A rational local energy for an inverse-square-plus-linear potential in two dimensions

(a) A particle in two dimensions has H = −∇² + V with V = r/2 + 1/r² (ħ²/2m = 1). E₀ is its lowest energy. Bound E₀ by Barta's inequality, with a polynomial factor in the positive function, and by a trial state.
(b) A particle in two dimensions has H = −∇² + V with V = r/2 + 3/r² (ħ²/2m = 1). E₀ is its lowest energy with angular momentum ℓ = 1. The rest is as in (a).
(c) A particle in two dimensions has H = −∇² + V with V = r/2 + 7/r² (ħ²/2m = 1). E₀ is its lowest energy with angular momentum ℓ = 3. The rest is as in (a).

Bounds are rounded outwards (lower ones down, upper ones up). Gaps and percentages come from the rounded numbers as printed.

(a) The ground state has no node, so work among radial states. Here ∇²ψ = ψ″ + ψ′/r, with weight r.

If ψ > 0 and U = Hψ/ψ, the energy of any gψ is ∫ψ²(g′² + Ug²) with the same weight, so E₀ ≥ inf U.

Take ψ = φ = r e^(−2r/3). Then
  ψ′/φ = 1/r − 2/3
  ∇²ψ/φ = 4/9 − 2/r + 1/r²
  U = r/2 − 4/9 + 2/r
  r(U − 14/9) = r²/2 − 2r + 2 = (1/2)(r − 2)² ≥ 0
so E₀ ≥ 14/9 > 1.5555.

Take ψ = (1 + r)φ with φ = r e^(−r). Then
  ψ′/φ = −r + 1 + 1/r
  ∇²ψ/φ = r − 4 + 1/r + 1/r²
  U = (r²/2 − r/2 + 4)/(1 + r)
  (r + 1)(U − 83/50) = r²/2 − 54r/25 + 117/50 = (1/2)(r − 54/25)² + 9/1250 ≥ 0
so E₀ ≥ 83/50 = 1.66.

Take ψ = (1 + 7r/10 + r²)φ with φ = r e^(−7r/5). Then
  ψ′/φ = −7r²/5 + 101r/50 + 1/r
  ∇²ψ/φ = 49r²/25 − 2107r/250 + 303/50 − 7/(5r) + 1/r²
  U = (r³/2 − 161r²/100 + 1116r/125 − 253/50 + 21/(10r))/(1 + 7r/10 + r²)
  r(10r² + 7r + 10)(U − 44/25) = 5r⁴ − 337r³/10 + 1924r²/25 − 341r/5 + 21 = 5(r² − 337r/100 + 2)² + (4/25)(r − 5/2)² + 31r²/2000 ≥ 0
so E₀ ≥ 44/25 = 1.76.

Upper bound. The mean energy of any trial state is at least E₀. The state ψ = r e^(−a²r²/2) has ⟨rⁿ⁺²⟩/⟨rⁿ⟩ = (n + 4)/(2a²) and ⟨r⟩ = 3√π/(4a), and kinetic energy a². So ⟨H⟩ = a² + 3√π/(8a) + a², which has a minimum near a = 0.550, and a = 9/16 gives E₀ ≤ 81/256 + 2√π/3 + 81/256 = 81/128 + 2√π/3 < 1.8145.

So 1.7600 ≤ E₀ ≤ 1.8145, a gap of 8.8% of the zero-point energy (0.619). Numerically (uncertified) E₀ ≈ 1.80931. On the same scale the lower bounds 1.5555, 1.6600 and 1.7600 miss it by 41%, 24% and 8.0%, and the upper by 0.84%.

(b) Writing ψ = re^(iθ)f(r) makes f a radial function in 4 dimensions, with ∇²f = f″ + 3f′/r and weight r³.

If f > 0 and U = Hf/f, the energy of any gf is ∫f²(g′² + Ug²) with the same weight, so E₀ ≥ inf U.

Take f = φ = r e^(−r). Then
  f′/φ = 1/r − 1
  ∇²f/φ = 1 − 5/r + 3/r²
  U = r/2 − 1 + 5/r
  r(U − 41/19) = r²/2 − 60r/19 + 5 = (1/2)(r − 60/19)² + 5/361 ≥ 0
so E₀ ≥ 41/19 > 2.157.

Take f = (1 + r)φ with φ = r e^(−r). Then
  f′/φ = −r + 1 + 1/r
  ∇²f/φ = r − 6 + 3/r + 3/r²
  U = (r²/2 − r/2 + 6)/(1 + r)
  (r + 1)(U − 85/38) = r²/2 − 52r/19 + 143/38 = (1/2)(r − 52/19)² + 13/722 ≥ 0
so E₀ ≥ 85/38 > 2.236.

Take f = (1 − r/2 + 5r²/6)φ with φ = r e^(−3r/2). It is positive, as 5r²/6 − r/2 + 1 = (5/6)(r − 3/10)² + 37/40. Then
  f′/φ = −5r²/4 + 13r/4 − 5/2 + 1/r
  ∇²f/φ = 15r²/8 − 99r/8 + 20 − 23/(2r) + 3/r²
  U = (5r³/12 − 17r²/8 + 103r/8 − 35/2 + 10/r)/(1 − r/2 + 5r²/6)
  r(5r² − 3r + 6)(U − 47/20) = 5r⁴/2 − 49r³/2 + 843r²/10 − 1191r/10 + 60 = (5/2)(r² − 49r/10 + 24/5)² + (11/40)(r − 30/11)² + 39/110 ≥ 0
so E₀ ≥ 47/20 = 2.35.

Upper bound, from the last function. Averaging over the normalized φ², ⟨rⁿ⁺¹⟩/⟨rⁿ⟩ = (n + 6)/3, so ⟨1/r²⟩ = 9/20, ⟨1/r⟩ = 3/5, ⟨r⟩ = 2, ⟨r²⟩ = 14/3, ⟨r³⟩ = 112/9, ⟨r⁴⟩ = 112/3 and ⟨r⁵⟩ = 1120/9. Then
  norm = ⟨25r⁴/36 − 5r³/6 + 23r²/12 − r + 1⟩ = 700/27 − 280/27 + 161/18 − 2 + 1 = 47/2
  kinetic = ⟨25r⁴/16 − 65r³/8 + 269r²/16 − 75r/4 + 51/4 − 5/r + 1/r²⟩ = 175/3 − 910/9 + 1883/24 − 75/2 + 51/4 − 3 + 9/20 = 3017/360
  potential = ⟨25r⁵/72 − 5r⁴/12 + 23r³/24 + 19r²/12 − 2r + 23/4 − 3/r + 3/r²⟩ = 3500/81 − 140/9 + 322/27 + 133/18 − 4 + 23/4 − 9/5 + 27/20 = 19549/405
and E₀ ≤ (3017/360 + 19549/405)/(47/2) = 36709/15228 < 2.411.

So 2.350 ≤ E₀ ≤ 2.411, a gap of 8.9% of the height above the bottom of the well (0.688). Numerically (uncertified) E₀ ≈ 2.4049. On the same scale the lower bounds 2.157, 2.236 and 2.350 miss it by 36%, 25% and 8.0%, and the upper by 0.89%.

(c) Writing ψ = r³e^(3iθ)f(r) makes f a radial function in 8 dimensions, with ∇²f = f″ + 7f′/r and weight r⁷.

Take f = φ = r e^(−r). Then
  f′/φ = 1/r − 1
  ∇²f/φ = 1 − 9/r + 7/r²
  U = r/2 − 1 + 9/r
  r(U − 81/25) = r²/2 − 106r/25 + 9 = (1/2)(r − 106/25)² + 7/625 ≥ 0
so E₀ ≥ 81/25 = 3.24.

Take f = (1 − 4r/5 + 3r²/10)φ with φ = r e^(−8r/5). It is positive, as 3r²/10 − 4r/5 + 1 = (3/10)(r − 4/3)² + 7/15. Then
  f′/φ = −12r²/25 + 109r/50 − 16/5 + 1/r
  ∇²f/φ = 96r²/125 − 1036r/125 + 1237/50 − 136/(5r) + 7/r²
  U = (3r³/20 − 146r²/125 + 2197r/250 − 566/25 + 108/(5r))/(1 − 4r/5 + 3r²/10)
  r(3r² − 8r + 10)(U − 421/125) = 3r⁴/2 − 2723r³/125 + 14353r²/125 − 6502r/25 + 216 = (r − 24/5)²[(3/2)(r − 5/2)² + 29r/250] + 13r²/5000 + 148r/3125 ≥ 0
so E₀ ≥ 421/125 = 3.368.

Upper bound. The mean energy of any trial state is at least E₀. The state f = r e^(−a²r²/2) has ⟨rⁿ⁺²⟩/⟨rⁿ⟩ = (n + 10)/(2a²) and ⟨r⟩ = 315√π/(256a), and kinetic energy 13a²/4. So ⟨H⟩ = 13a²/4 + 315√π/(512a) + 7a²/4, which has a minimum near a = 0.478, and a = 12/25 gives E₀ ≤ 468/625 + 2625√π/2048 + 252/625 < 3.424.

So 3.368 ≤ E₀ ≤ 3.424, a gap of 4.9% of the height above the bottom of the well (1.14). Numerically (uncertified) E₀ ≈ 3.4201. On the same scale the lower bounds 3.240 and 3.368 miss it by 16% and 4.6%, and the upper by 0.34%.